Bottom of the lowest band, from local energies, in a rectangular lattice with plane group p2gg

A particle in the infinite continuum has H = −∇² + V, where

V = 8 C₁ − 3 C₂
C₁ = cos x cos y
C₂ = sin x sin 2y

The coordinates are the phases bᵢ·r of the cell's reciprocal basis, so ∇² = ∂x² + 2∂y², with energies in units of ħ²b₁²/2m. Reciprocal vectors G = (h, j) have integer entries, and |G|² = h² + 2j². Bound the least energy E₀, which is measured from V's mean.

Bounds are rounded outwards (lower ones down, upper ones up). Percentages come from the printed numbers.

Term by term V ≥ −(8×1 + 3×1) = −11, and subdividing the cell proves V ≥ v = −8.01. To improve on E₀ ≥ −8.01, write H = (∇ + ∇S)†·(∇ + ∇S) + ε, with S real and periodic. Here ε = V + ∇²S − |∇S|² is the local energy of exp(−S). The first term is nonnegative and annihilates exp(−S), so min ε ≤ E₀ ≤ max ε (Barta).

Build S from C₁ and C₂. Each symmetrized wave C below has −∇²C = tC, so its coefficient in ∇Cᵢ·∇Cⱼ is that in CᵢCⱼ times (tᵢ + tⱼ − t)/2.

wave | t | size at most
C₁ | 3 | 1
C₂ | 9 | 1
C₃ = cos 2x | 4 | 1
C₄ = sin 2x sin y | 6 | 1
C₅ = cos 2y | 8 | 1
C₆ = cos 2x cos 2y | 12 | 1
C₇ = sin 2x sin 3y | 22 | 1
C₈ = cos 4y | 32 | 1
C₉ = cos 2x cos 4y | 36 | 1

C₁² = 1/4 + (1/4) C₃ + (1/4) C₅ + (1/4) C₆, so |∇C₁|² = 3/4 + (1/4) C₃ − (1/4) C₅ − (3/4) C₆
C₁C₂ = (1/4) C₄ + (1/4) C₇, so ∇C₁·∇C₂ = (3/4) C₄ − (5/4) C₇
C₂² = 1/4 − (1/4) C₃ − (1/4) C₈ + (1/4) C₉, so |∇C₂|² = 9/4 − (7/4) C₃ + (7/4) C₈ − (9/4) C₉

For S = s₁C₁ + s₂C₂, ε has mean −0.75 s₁² − 2.25 s₂², and its terms include C₁ times 8 − 3 s₁ and C₂ times −3 − 9 s₂.

The coefficients 8/3 and −1/3 would make ∇²S cancel V. Tuned for a term-by-term estimate, S = 0.56 C₁ − 0.33 C₂ gives
ε = −0.480225 + 6.32 C₁ − 0.03 C₂ + 0.112175 C₃ + 0.2772 C₄ + 0.0784 C₅ + 0.2352 C₆ − 0.462 C₇ − 0.190575 C₈ + 0.245025 C₉.
The waves add up to at most 7.951 in size, so E₀ ≥ −8.44, which is no better than v.

Tuned for the true minimum, S = 1.2 C₁ − 0.25 C₂ gives
ε = −1.220625 + 4.4 C₁ − 0.75 C₂ − 0.250625 C₃ + 0.45 C₄ + 0.36 C₅ + 1.08 C₆ − 0.75 C₇ − 0.109375 C₈ + 0.140625 C₉.
At (0, π), ε ≈ −4.40, and subdivision proves −4.63 ≤ ε ≤ 4.5 everywhere.

Since min ε is concave in S, it can be maximized numerically, and then proved by subdivision. The listed waves join S in order of their terms' sizes in the last ε above. The shortfall is measured from the upper end of −3.7132 ≤ E₀ ≤ −3.7131, which Ritz's method and a Schur complement give in 441 fully symmetric functions (the ground state is positive, so it has that symmetry).

waves in S | rounded coefficients of C₁, C₂ | E₀ ≥ | relative shortfall | time
C₁ and C₂ | 1.2, −0.25 | −4.63 | 25% | 21 ms
+ C₆, C₇ | 1.5, −0.32 | −4.30 | 16% | 25 ms
+ C₃, C₄, C₅ | 1.6, −0.22 | −3.95 | 6.4% | 44 ms
+ C₈, C₉ | 1.6, −0.20 | −3.94 | 6.1% | 58 ms
+ 9 more from the previous row's ε | 1.9, −0.21 | −3.785 | 1.9% | 0.2 s
+ 18 more from the previous row's ε | 2.0, −0.25 | −3.729 | 0.43% | 0.99 s

The dual of the first row minimizes the energy over densities subject only to the uncertainty relation ⟨−∇²⟩ ≥ (9/4) ⟨C₁⟩²/⟨3/4 + (1/4) C₃ − (1/4) C₅ − (3/4) C₆⟩ and those for other mixtures of C₁ and C₂. These means are uncertified:

mean of | relaxed density | ground state
C₁ | −0.73 | −0.67
C₂ | 0.044 | 0.070
−∇² | 1.4 | 1.9

Second-order perturbation theory gives −8²×(1/4)/3 − 3²×(1/4)/9 ≈ −5.583, which is provably too low, by about 50% of |E₀|.